Relaxation rate of a birth–death process with inflow

A count n = 0, 1, 2, … rises by one at rate b(n) = 3 (inflow) and falls by one at rate d(n) = n + 0.02n(n − 1)(n − 2) (decay + three-body loss). Bound the generator's gap Δ, with no cut-off on n.

Bounds are rounded outwards (lower ones down, upper ones up), and the constant B in Hardy's inequality is rounded up. Percentages come from the printed bounds.

For any observable f, the differences f(n+1) − f(n) decay under a tridiagonal matrix whose row n is −d(n), a(n) = b(n) + d(n+1), −b(n+1). Constants drop out, so its lowest level is Δ. A positive trial vector with successive ratios v(n) gives Chen's Barta-type bound Δ ≥ inf κ(n), κ = a(n) − d(n)/v(n−1) − b(n+1)v(n).
With v = 1, κ = 0.06n² − 0.06n + 1, and runs 1, 1, 1.12, 1.36, 1.72, 2.2, …. Its least value is at n = 0, so Δ ≥ 1.

From π(n+1)/π(n) = b(n)/d(n+1), the equilibrium π runs 0.056, 0.169, 0.253, 0.243, 0.163, 0.079, 0.028, 0.0075, …, with median 3. Hardy's inequality gives Δ ≥ 1/(4B), where B is the largest product of a tail's probability and the resistance Σ1/(πb) between it and the median. From the unrounded π, the largest on each side are 0.2248 × 3.295 for n ≤ 1 and 0.1163 × 3.418 for n ≥ 5. So Δ ≥ 1/(4 × 0.741) ≥ 0.337.

To force κ ≥ x, take p(n) = b(n+1)v(n) from the pivots p(n) = a(n) − x − b(n)d(n)/p(n−1):
n | b | d | a | p at x = 1.29, rounded down | at 1.3, up
0 | 3 | 0 | 4 | 2.71 | 2.7
1 | 3 | 1 | 5 | 2.602 | 2.589
2 | 3 | 2 | 6.12 | 2.524 | 2.503
3 | 3 | 3.12 | 7.48 | 2.481 | 2.441
4 | 3 | 4.48 | 9.2 | 2.492 | 2.395
5 | 3 | 6.2 | 11.4 | 2.646 | 2.334
6 | 3 | 8.4 | 14.2 | 3.386 | 2.104
7 | 3 | 11.2 | 17.72 | – | 0.4505
8 | 3 | 14.72 | 22.08 | – | −77.24
As p(6) ≥ b(7), continue with v = 1. Then κ(7 + j) − 1.29 ≥ 0.06j² + 0.78j + 2.23 ≥ 0, so Δ ≥ 1.29. The pivot −77.24 shows that a finite block has a level at or below 1.3, so Δ ≤ 1.3.

The same two tests, with x optimized:
pivots kept | tail v | Δ ≥ | Δ ≤ | width over the best upper bound | seconds
2 | 1 | 0.999 | 2.70 | 131% | 0.04
3 | 1 | 1.06 | 2.03 | 75% | 0.02
5 | 1 | 1.235 | 1.44 | 16% | 0.03
6 | 1 | 1.278 | 1.345 | 5.2% | 0.04
8 | 1 | 1.29712 | 1.3000 | 0.22% | 0.03
9 | 1 | 1.29773 | 1.29812 | 0.030% | 0.03
11 | 1 | 1.29781 | 1.29783 | 0.0015% | 0.03

So 1.29781 ≤ Δ ≤ 1.29783, a width of 0.0015% of the upper bound. Hardy reaches 26% of that bound, and v = 1 reaches 77%. The test function n has ⟨b⟩/Var n ≈ 3.000/2.235, about 1.03 times that bound (uncertified).